Ising chain of six spins with a mode that stretches one bond and shortens another

With Pauli matrices X, Y, Z, and no cut-off on the quanta, whose energy is the unit,
H = h + a†a + gV(a + a†), g = 0.4,
h = 0.5(X₁ + X₂ + X₃ + X₄ + X₅ + X₆) + 0.5(Z₁Z₂ + Z₂Z₃ + Z₃Z₄ + Z₄Z₅ + Z₅Z₆),
V = Z₁Z₂ − Z₃Z₄.
Enclose the lowest energy E.

Bounds are rounded outwards (lower ones down, upper ones up). Gaps come from the printed numbers.

h has the lowest level −3.6481. With |A|² = A†A, dropping |a + gV|² leaves h − 0.16V² ≥ −3.913, where
V² = 2 − 2Z₁Z₂Z₃Z₄.
The bound ignores the commutators
C = [h, V] = −i(Y₁Z₂ + Z₁Y₂ − Y₃Z₄ − Z₃Y₄),
D = [V, C] = −2(X₁ + X₂ + X₃ + X₄),
C†C = 4 + 2(X₁X₂ + X₃X₄) − 2(Y₁Z₂Y₃Z₄ + Y₁Z₂Z₃Y₄ + Z₁Y₂Y₃Z₄ + Z₁Y₂Z₃Y₄).

Eigenstates have ⟨[H, Va]⟩ = ⟨(C − V)a − gV²⟩ = 0. Adding cg times this and its adjoint turns the square into |a + g(1 − c)V − gcC|², and leaves h − g²[(1 + c²)V² − c(1 − c)D + c²C†C]. Its lowest level, a lower bound on E for any c, is at least −3.832 at c = 0.1, −3.810 at 0.15, −3.799 at 0.2, −3.800 at 0.25 and −3.813 at 0.3 (near the best of eleven values tried, 20 ms in all). For c = 0.2 the operator is
h − 0.1664V² + 0.0256D − 0.0064C†C = −0.3584 + 0.4488(X₁ + X₂ + X₃ + X₄) + 0.5(X₅ + X₆) − 0.0128(X₁X₂ + X₃X₄) + 0.5(Z₁Z₂ + Z₂Z₃ + Z₃Z₄ + Z₄Z₅ + Z₅Z₆) + 0.0128(Y₁Z₂Y₃Z₄ + Y₁Z₂Z₃Y₄ + Z₁Y₂Y₃Z₄ + Z₁Y₂Z₃Y₄) + 0.3328Z₁Z₂Z₃Z₄.

The adiabatic bound works with the coordinate q = (a + a†)/2 instead. The zero-point energy of an oscillator of frequency κ gives a†a ≥ (1 − κ²)q² − (1 − κ)/2, and what is left can be minimized at each q. The lowest level of h + 0.8qV is concave in q, so it lies above its chords, and its slope is at most 1.6 in size. At q = −1, −0.8, …, 1 it is at least −4.159, −3.982, −3.841, −3.739, −3.676, −3.649, −3.657, −3.705, −3.795, −3.93, −4.11. With κ = 0.65 the worst piece is −2.559 + 1.6q + 0.5775q² − 0.175, at q ≈ −1.385, so E ≥ −3.843. A finer and wider grid gives −3.808 at κ = 0.7, and a coherent state at q = −0.05 gives E ≤ −3.649.

Ritz gives −3.724 with 1 quantum, −3.7363 with 2 and −3.738441 with 4. From below, E ≥ x if every 64×64 pivot Fₙ = h + n − x − (n + 1)g²VFₙ₊₁⁻¹V is positive, where a completed square shows Fₙ ≥ n/2 for large n. With that and Ritz at 15 quanta, E is in [−3.7384664, −3.7384663] (0.1 s). Relative to the shift from h's level (≈ 0.0904) the gaps are 193% (square), 67% (commutator) and 77% (adiabatic).

uncertified means | h | V² | D | C†C
lowest level at c = 0 | −3.61 | 1.91 | 6.59 | 6.32
at c = 0.2 | −3.62 | 1.84 | 6.41 | 6.29
Ritz state, with ⟨a†a⟩ ≈ 0.052 | −3.57 | 1.70 | 6.06 | 6.97

As g varies, with the lower bounds on the left:
g | square | commutator (c) | adiabatic (κ) | E | coherent state
0.1 | −3.663 | −3.656 (0.2) | −3.662 (0.98) | [−3.653, −3.652] | −3.648
0.2 | −3.707 | −3.681 (0.2) | −3.690 (0.93) | [−3.668, −3.667] | −3.648
0.3 | −3.787 | −3.726 (0.2) | −3.743 (0.82) | [−3.695, −3.694] | −3.648
0.4 | −3.913 | −3.799 (0.2) | −3.808 (0.7) | [−3.739, −3.738] | −3.649
0.6 | −4.356 | −4.095 (0.25) | −4.167 (0.25) | [−3.945, −3.944] | −3.732
0.8 | −5.151 | −4.816 (0.2) | −5.108 (0.1) | [−4.672, −4.671] | −4.633